Rydberg blockade on a king's graph with vacancies (20 atoms), at detuning Δ = 2

20 atoms sit on a square grid of spacing 1 (dots are empty):
  1  2  3  .  4  5
  6  7  8  9 10 11
  .  . 12 13  . 14
 15 16 17 18 19 20
A radius of 1.6 blockades 43 pairs. No such pair may be doubly excited. In units of half the Rabi frequency, H = −Σ σˣᵢ − Δk on the allowed configurations, where k counts excited atoms and Δ = 2. Bound the lowest energy E₀.

Bounds, including those on Hψ/ψ, ⟨k⟩ and the cliques' levels, are rounded outwards (lower ones down, upper ones up). Widths come from the printed bounds.

Keeping the blockade only inside the cliques {1,2,6,7}, {3,8,9}, {4,5,10,11}, {12,13,17,18}, {14,19,20}, {15,16} enlarges the space, which can only lower the energy. Each clique is then a superatom whose drive grows as √size, with lowest level −(2 + √(4 + 4×4))/2 > −3.237, −(2 + √(4 + 4×3))/2 = −3 and −(2 + √(4 + 4×2))/2 > −2.733, so E₀ ≥ −3×3.237 − 2×3 − 2.733 = −18.444.

Off-diagonal elements are ≤ 0, so E₀ ≥ min Hψ/ψ for any ψ > 0 (Barta). The N(k) configurations with k excitations leave at most F(k) atoms free to be excited. Take ψ = 0.81ᵏ. Then Hψ/ψ (last column) is lowest for an excited set that leaves the most free:
k | N | such a set | its free atoms | F | −k/0.81 − 2k − 0.81F ≥
0 | 1 | {} | {1…20} | 20 | −16.2
1 | 20 | {15} | {1…14,17,18,19,20} | 18 | −17.82
2 | 147 | {15,20} | {1…13,17,18} | 15 | −18.62
3 | 505 | {1,3,15} | {4,5,10…14,17,18,19,20} | 11 | −18.62
4 | 844 | {1,3,15,20} | {4,5,10,11,12,13,17,18} | 8 | −19.42
5 | 641 | {1,3,4,14,15} | {12,13,17,18} | 4 | −19.42
6 | 172 | {1,3,4,12,14,15} | {} | 0 | −19.41
So this ψ gives E₀ ≥ −19.42. From above, ψ = 1.2ᵏ weights the rows by N×1.44ᵏ ≈ 1, 28.8, 305, 1508, 3629, 3969, 1534. The unrounded weights give ⟨k⟩ ≥ 4.439, so E₀ ≤ −(2 + 2/1.2)⟨k⟩ ≤ −16.27.

Now let ψ be any function of k. Barta gives E₀ ≥ −19.25 if every ratio r(k) = ψ(k+1)/ψ(k) has F(k)r(k) ≤ 19.25 − 2k − k/r(k−1). Rounding each down:
  r(0) = 19.25/20 → 0.962
  r(1) = (19.25 − 2 − 1/0.962)/18 → 0.9
  r(2) = (19.25 − 4 − 2/0.9)/15 → 0.868
  r(3) = (19.25 − 6 − 3/0.868)/11 → 0.89
  r(4) = (19.25 − 8 − 4/0.89)/8 → 0.844
  r(5) = (19.25 − 10 − 5/0.844)/4 → 0.831
and finally 19.25 − 12 − 6/0.831 ≈ 0.030 ≥ 0. This is a tridiagonal eigenproblem with squared off-diagonals (k+1)F(k) = 20, 36, 45, 44, 40, 24. Rayleigh's upper bound replaces F(k) by its mean (k+1)N(k+1)/N(k), giving 20, 2²×147/20 ≈ 29.4, 3²×505/147 ≈ 30.9, 4²×844/505 ≈ 26.7, 5²×641/844 ≈ 19.0, 6²×172/641 ≈ 9.66.

Barta's and Rayleigh's bounds, each optimized separately, with parameters counted after symmetry and widths relative to the 5.0241 that driving provably gains below −12:
  ψ(k), from the two tridiagonal eigenvalues (6 parameters): [−19.2426, −16.3249], 58%
  a factor per excited atom (19 parameters, 0.1 s): [−18.4034, −16.9190], 30%
  × a function of k (24 parameters, 0.1 s): [−18.2939, −16.9233], 27%
  × a factor per free atom (39 parameters, 0.7 s): [−17.4169, −17.0123], 8.1%
  × pair factors at distance 2 in the blockade graph (80 parameters, 1 s): [−17.3358, −17.0148], 6.4%
  eigenvector (all 2330 configurations): [−17.0242, −17.0241]

Eigenvectors also give E₀ ≥ −15.9082 at Δ = 1.75 and −18.1826 at 2.25. By concavity in Δ, the ground state's ⟨k⟩ lies between 4(17.0241 − 15.9082) = 4.4636 and 4(18.1826 − 17.0241) = 4.634.